Si–H stretches of 1,1-dichlorodisilane with 2 quanta

In 1,1-dichlorodisilane (SMILES [SiH3][SiH](Cl)Cl), take 3 Si–H bonds that share their Si atom, namely those of the SiH₃ group, and no other motion. With Δrᵢ a bond's extension and Morse parameters a = (1.46, 1.47, 1.47) Å⁻¹, let xᵢ = aᵢΔrᵢ ∈ ℝ, pᵢ = −i∂/∂xᵢ and yᵢ = 1 − exp(−xᵢ). Masses, angles and B3LYP/def2-SVP force constants, rounded, give in cm⁻¹

H = 36.9p₁² + 37.4(p₂² + p₃²) − 0.88(p₁p₂ + p₁p₃) − 0.87p₂p₃ + 34000y₁² + 33300(y₂² + y₃²) + 480(y₁y₂ + y₁y₃) + 500y₂y₃.

With eigenvalues E₀ ≤ E₁ ≤ … counted by multiplicity, enclose the cluster E₄ to E₉, in which the bonds share 2 quanta. All claims are about this model, not about experiment.

Bounds, including derived ones and the highest Ritz value, are rounded outwards (lower ones down, upper ones up), and the fraction paid for each cross term is rounded up. Percentages come from the printed numbers.

Uncoupled, the Morse levels are 2240.179(v + ½) − 36.9(v + ½)² for bond 1 and 2231.968(v + ½) − 37.4(v + ½)² for bonds 2, 3. In products of those states the cluster's diagonal energies are 7584.6 for |200⟩; 7649.7 for |110⟩, |101⟩; 7565.2 for |020⟩, |002⟩; 7640.5 for |011⟩. Moving one quantum gives elements such as ⟨200|H|110⟩ = −6.9, ⟨110|H|101⟩ = −4.4, ⟨110|H|011⟩ = −5.0 and ⟨020|H|011⟩ = −6.0; for harmonic bonds 1 and 2 with a single quantum it would be −0.44·30.10 + 240/30.10 = −5.3, where 30.10 is the geometric mean of √(34000/36.9) and √(33300/37.4). The eigenvalues of this block are the usual local-mode estimate, and are not bounds.

To count levels, pay for each cross term out of its two squares (2|ab| ≤ a² + b²). That leaves 0.976 of the pᵢ² terms and 0.984 of the yᵢ² terms, so H is at least a sum of Morse oscillators with levels 2195.357(v + ½) − 36.0144(v + ½)² for bond 1 and 2187.310(v + ½) − 36.5024(v + ½)² for bonds 2, 3. It gives E₄ ≥ 7413.3, which is 149 too low. But it has just 10 states with at most 2 quanta, and the lowest of the others, |003⟩, proves E₁₀ ≥ 9381.6.

That is 1727 above the highest Ritz value in those 10 products, 7654.60, so Temple's inequality, with that Ritz vector's variance, gives E₉ ≥ 7653.14. For the other levels it would divide by spacings inside the cluster. Lehmann's method needs only the outer gap: if (H − λ)(H − 9381.6) is negative on a j-dimensional space, then E_(10−j) > λ. The table gives the distance between Lehmann's and Ritz's bounds before rounding (but with their floating-point margins), for three levels and for the widest in the cluster, which is also given relative to the cluster's spread of 91.5.

quanta in the basis | functions | E₀ | E₄ | E₉ | widest | widest/spread | time
≤ 2 | 10 | 0.015 | 1.9 | 1.5 | 2.5 | 2.7% | 50 ms
≤ 4 | 35 | 7.1×10⁻⁵ | 0.20 | 0.14 | 0.21 | 0.23% | 70 ms
≤ 6 | 84 | 7.5×10⁻⁷ | 0.0016 | 0.0013 | 0.0016 | 0.0017% | 100 ms
≤ 8 | 165 | 9.8×10⁻⁸ | 2.7×10⁻⁵ | 1.9×10⁻⁵ | 2.7×10⁻⁵ | 3.0×10⁻⁵% | 400 ms

The best enclosures are 3324.23406 ≤ E₀ ≤ 3324.23407 and the following. The last column is the Ritz state's weight on products with all quanta in one bond, uncertified.

level | enclosure | block's eigenvalue | which is | weight
E₄ | [7562.50167, 7562.50170] | 7563.291 | too high | 0.97
E₅ | [7564.05398, 7564.05401] | 7564.779 | too high | 0.99
E₆ | [7582.35456, 7582.35459] | 7583.114 | too high | 0.98
E₇ | [7636.86544, 7636.86548] | 7637.633 | too high | 0.03
E₈ | [7650.77056, 7650.77059] | 7651.379 | too high | 0.02
E₉ | [7654.00460, 7654.00463] | 7654.592 | too high | 0.01

The same calculation encloses the lower clusters. The lowest 3 levels of a cluster span [19.882, 19.883] with 1 quantum and [19.852, 19.853] with 2. So for these Si–H bonds the span provably shrinks from 1 to 2 quanta.

Gaps and ratios use the printed bounds unless stated. Intermediate decimals and uncertified values are each rounded from full precision.